Ground-state bootstrap of a triangle of quartic oscillators

On the whole of ℝ³, with ħ = 1, H = ½(p_x² + p_y² + p_z²) + V and
  V = 0.5(x² + y² + z²) + (x⁴ + y⁴ + z⁴) + 3[(x² − y²)² + (x² − z²)²] + 0.25(y − z)² − 0.1x².
Bound the ground energy E₀ on both sides.

Bounds, including derived ones, are rounded outwards (lower ones down, upper ones up). Widths and growth factors come from the printed numbers, and keep two significant digits.

Expanded, V = 7x⁴ − 6x²y² − 6x²z² + 4y⁴ + 4z⁴ + 0.4x² + 0.75y² − 0.5yz + 0.75z². The ground state is invariant under x → −x, (y, z) → (−y, −z) and (y, z) → (z, y). The partial derivatives of V are
  V_x = 28x³ − 12xy² − 12xz² + 0.8x
  V_y = −12x²y + 16y³ + 1.5y − 0.5z
  V_z = −12x²z + 16z³ − 0.5y + 1.5z
Stationarity, ⟨[H, O]⟩ = 0, gives
  O = xp_x: ⟨p_x²⟩ = 28⟨x⁴⟩ − 12⟨x²y²⟩ − 12⟨x²z²⟩ + 0.8⟨x²⟩
  O = yp_y: ⟨p_y²⟩ = −12⟨x²y²⟩ + 16⟨y⁴⟩ + 1.5⟨y²⟩ − 0.5⟨yz⟩
So E₀ = ⟨ε⟩, with ε = 21x⁴ − 18x²y² − 18x²z² + 12y⁴ + 12z⁴ + 0.8x² + 1.5y² − yz + 1.5z².

Every state has ⟨O†O⟩ ≥ 0, and the ground state also has ⟨O†[H, O]⟩ ≥ 0, as O cannot lower its energy. For O = ∂_x + W, with a polynomial W, these are ⟨P⟩ ≥ 0 and ⟨N⟩ ≥ 0, where
  P = xV_x + W² − W_x, N = ½V_xx − 2WV_x + 0.5|∇W|², and likewise in the other variables.

From below:
  O = ∂_x + 1.5x: P₁ = 28x⁴ − 12x²y² − 12x²z² + 3.05x² − 1.5
  O = ∂_y + 1.6y − 0.2z: P₂ = −12x²y² + 16y⁴ + 4.06y² − 1.14yz + 0.04z² − 1.6
  O = ∂_z − 0.2y + 1.6z: P₃ = −12x²z² + 16z⁴ + 0.04y² − 1.14yz + 4.06z² − 1.6
  ε − 0.5P₁ − 0.5P₂ − 0.5P₃ = 7x⁴ − 6x²y² − 6x²z² + 4y⁴ + 4z⁴ − 0.725x² − 0.55y² + 0.14yz − 0.55z² + 2.35
This equals 2 + vᵀGv, where the positive pivots of G's Gaussian elimination show that it is a sum of squares:
  v = (z², yz, y², x², 1), G = [4, 0, −0.1, −3, −0.275; 0, 0.2, 0, 0, 0.07; −0.1, 0, 4, −3, −0.275; −3, 0, −3, 7, −0.3625; −0.275, 0.07, −0.275, −0.3625, 0.35], pivots ≈ 4.0, 0.20, 4.0, 2.4, 0.028
Hence E₀ ≥ 2.

From above:
  O = ∂_x + 6.7x: N₄ = −375.2x⁴ + 160.8x²y² + 160.8x²z² + 31.28x² − 6y² − 6z² + 22.845
  O = ∂_y + 5.1y + 0.1z: N₅ = 122.4x²y² + 2.4x²yz − 163.2y⁴ − 3.2y³z − 6x² + 8.7y² + 4.8yz + 0.1z² + 13.76
  O = ∂_z + 0.1y + 5.1z: N₆ = 2.4x²yz + 122.4x²z² − 3.2yz³ − 163.2z⁴ − 6x² + 0.1y² + 4.8yz + 8.7z² + 13.76
  −ε − 0.08N₄ − 0.1N₅ − 0.1N₆ = 9.016x⁴ − 7.104x²y² − 0.48x²yz − 7.104x²z² + 4.32y⁴ + 0.32y³z + 0.32yz³ + 4.32z⁴ − 2.1024x² − 1.9y² + 0.04yz − 1.9z² − 4.5796
This equals −7.5 + vᵀGv:
  v = (z², yz, y², x², 1), G = [4.32, 0.16, −0.1, −3.552, −0.95; 0.16, 0.2, 0.16, −0.24, 0.02; −0.1, 0.16, 4.32, −3.552, −0.95; −3.552, −0.24, −3.552, 9.016, −1.0512; −0.95, 0.02, −0.95, −1.0512, 2.9204], pivots ≈ 4.3, 0.19, 4.2, 3.0, 0.11
Hence E₀ ≤ 7.5.

Give weight 1 to x, y and z and weight 2 to each momentum. Both conditions, for all O up to a total weight, and stationarity, for products of two such O, form a semidefinite program in the moments. Its least and greatest ⟨H⟩ bound E₀, and its duals are checked exactly. The width between the bounds is relative to the zero-point energy, E₀ − min V ≈ 3.37.

constraints | free moments | lower | upper | width | seconds
⟨V⟩ with position moments only | 9 | −0.0001 | none | — | 0.03
weight 2, without ⟨O†[H, O]⟩ ≥ 0 | 9 | 2.07 | none | — | 0.04
weight 2 (13 operators) | 9 | 2.07 | 6.96 | 1.5 | 0.07
weight 3 (32 operators) | 22 | 3.348 | 3.57 | 0.066 | 0.1
weight 4 (71 operators) | 43 | 3.36626 | 3.3725 | 0.0019 | 0.5
weight 5 (140 operators) | 81 | 3.3666666 | 3.366705 | 1.1×10⁻⁵ | 2
weight 6 (259 operators) | 137 | 3.36667147 | 3.36667177 | 8.9×10⁻⁸ | 24

Trial states give E₀ ≤ 3.386 (Hartree product) and E₀ ≤ 3.36667155 (24 oscillator states a variable). The bootstrap's upper bound passes the first at weight 4.

With constraints left out at weight 4, each bound's distance from the opposite end of the best interval, [3.36667147, 3.36667155], grows by the factor in brackets:

restriction | lower | upper
no product of two momenta | 3.3649 (×4.3) | 3.3739 (×1.2)
no O above weight 2 mixes variables | 3.26 (×260) | 3.72 (×61)
⟨O†O⟩ only to weight 3 | 3.350 (×41) | 3.448 (×14)
no O of weight 4 acts on x | 3.355 (×28) | 3.49 (×21)
no O of weight 4 acts on y or z | 3.352 (×36) | 3.51 (×25)

The same constraints bound other means. The further columns are uncertified.

mean of | certified at weight 4 | a loose optimum at weight 2, without ⟨O†[H, O]⟩ ≥ 0 | Hartree product state
x² | [0.1729, 0.1748] | 0.32 | 0.17
y² | [0.1874, 0.1886] | 0.31 | 0.19
x²y² | [0.03550, 0.03620] | 0.10 | 0.032
yz | [0.00645, 0.00717] | 0.030 | 0 within 10⁻⁴
x⁴ | [0.07954, 0.08012] | 0.11 | 0.077
p_x² | [1.5113, 1.5175] | 0.77 | 1.52

The covariance of x² and y² is in [0.0025, 0.0038], so they are correlated. O = y + z + 0.12x²y + 0.12x²z − 0.14y³ − 0.14z³ has zero mean, ⟨O[H, O]⟩ ≤ 0.9008 and ⟨O²⟩ ≥ 0.3529, so E₁ − E₀ ≤ 2.553 (diagonalization gives 2.532). The variance of y is at least 0.187, so the dipole sum rule makes its polarizability at least 4 × 0.187² ≥ 0.139.